Is there a bond in the 13qδ state of CH⁶⁺?

An electron in ℝ³ has H = −½Δ − 6/r_A − 1/r_B in atomic units, with A and B fixed R apart. In ξ = (r_A+r_B)/R and η = (r_B−r_A)/R, the level that becomes 13q in the united atom, 13qδ, has axial angular momentum m = 2, no node in ξ and 10 nodes in η. With its energy E(R), does W = E + 6/R have a well, or dip under its limit at infinite R?

Bounds are rounded outwards (lower ones down, upper ones up), with the well's depth rounded down and distances after "good to" up. The percentage comes from the printed numbers.

The levels 3dδ, 4fδ, … differ only in η nodes and never cross. At large R the first 10 go to A's n = 3 to 12, so 13qδ ends at −18/169 on A, with n = 13 and parabolic numbers n₁ = 0, n₂ = 10. There W ≈ −18/169 + 5/R − 65/(2R²) − 1014/R³ (uncertified), which repels at long range through the charges 1 and 5 of the fragments.

With E = −2p²/R², 2r_Ar_B(H−E) is the sum of X = −∂(ξ²−1)∂ + 4/(ξ²−1) + p²(ξ²−1) − 7Rξ on ξ > 1 and Y = −∂(1−η²)∂ + 4/(1−η²) + p²(1−η²) − 5Rη on |η| < 1. X's lowest eigenvalue α and Y's eleventh β grow with p and cancel at the level, so 13qδ lies above a trial energy exactly when α + β > 0 there. On Laguerre and Legendre series, X and Y are diagonal plus a sum of squares. Dropping the squares beyond a cut gives exact floors under α and β, and zeroing the coefficients beyond it gives ceilings.
An uncertified scan of the curve suggests three distances, and their energies the trial value W = −0.056, where p² = 3R + 0.028R²:
R = 60, p² ≈ 280.80: α ≥ −361 and β ≥ 363, so α + β ≥ 2.
R = 70, p² ≈ 347.20: α ≤ −421.26 and β ≤ 421.17, so α + β ≤ −0.09.
R = 80, p² ≈ 419.20: α ≥ −481.8 and β ≥ 482.0, so α + β ≥ 0.2.
So W is under −0.056 at 70 but above it at 60 and 80, and has a minimum between. Shorter cuts at N Laguerre and L Legendre terms show how many that takes:
N | L | W(60) ≥ | W(70) ≤ | W(80) ≥ | well? | time
2 | 20 | −0.10671 | −0.04687 | −0.28040 | undecided | 20 ms
3 | 23 | −0.06028 | −0.05518 | −0.15971 | undecided | 20 ms
3 | 26 | −0.05607 | −0.05603 | −0.07382 | undecided | 20 ms
3 | 29 | −0.05534 | −0.05604 | −0.05682 | undecided | 20 ms
4 | 29 | −0.05422 | −0.05607 | −0.05581 | yes | 20 ms
5 | 32 | −0.05419 | −0.05608 | −0.05579 | yes | 20 ms

Closer triples narrow it. W(66) is at least 0.00013 under W(64) and 2.9×10⁻⁵ under W(68). W(66.2) is at least 1.0×10⁻⁶ under W(66) and 1.8×10⁻⁷ under W(66.4). W(66.26) is at least 9.9×10⁻⁹ under W(66.24) and 1.9×10⁻⁹ under W(66.28). So a minimum lies within 0.02 of 66.26, where W ≤ −0.056182.

Here are more enclosures along 13qδ. The kinetic energy T, and W's slope, which the virial theorem gives as −(W+T)/R from unrounded values, are uncertified.
R | E | W + 18/169 | T | slope
40 | [−0.1678, −0.1677] | [0.0887, 0.0889] | 0.168 | −0.0038
53 | [−0.16059, −0.16058] | [0.05912, 0.05914] | 0.113 | −0.0012
66 | [−0.14710, −0.14709] | [0.05031, 0.05033] | 0.0567 | −8.6×10⁻⁶
86 | [−0.12547, −0.12546] | [0.05080, 0.05082] | 0.0556 | 1.4×10⁻⁶
110 | [−0.11937, −0.11936] | [0.04168, 0.04170] | 0.101 | −0.00033
170 | [−0.1138, −0.1137] | [0.0280, 0.0282] | 0.105 | −0.00015

To cover the gaps between these points, note that the product RE falls as R grows, with slope −T. So a floor under E at R keeps W ≥ −0.0566 inwards as far as (RE + 6)/(−0.0566):
E(86) ≥ −0.12547 gives RW ≥ −4.79042, good to 84.7.
E(84.7) ≥ −0.12655 gives RW ≥ −4.718785, good to 83.4.
E(83.4) ≥ −0.12767 gives RW ≥ −4.647678, good to 82.2.
E(82.2) ≥ −0.12874 gives RW ≥ −4.582428, good to 81.
E(81) ≥ −0.12984 gives RW ≥ −4.51704, good to 79.9.
E(79.9) ≥ −0.13088 gives RW ≥ −4.457312, good to 78.8.
E(78.8) ≥ −0.13195 gives RW ≥ −4.39766, good to 77.7.
E(77.7) ≥ −0.13306 gives RW ≥ −4.338762, good to 76.7.
E(76.7) ≥ −0.13409 gives RW ≥ −4.284703, good to 75.71.
E(75.71) ≥ −0.13514 gives RW ≥ −4.2314494, good to 74.77.
In all, 37 steps reach 0, the shortest 0.48 long at R = 66.7. W ≥ −0.05627 takes 88 steps (1.6 s). W ≥ −0.056195 takes 228 steps (5.7 s).

So the least W for R ≤ 86 is in [−0.056195, −0.056182], a gap of 2.7% of the depth 0.000486 that comes next. Leaving the well outwards costs at least 0.000486 hartree, as W(86) ≥ −0.055696. Its bottom is at least 0.050 above −18/169, so this well is only metastable.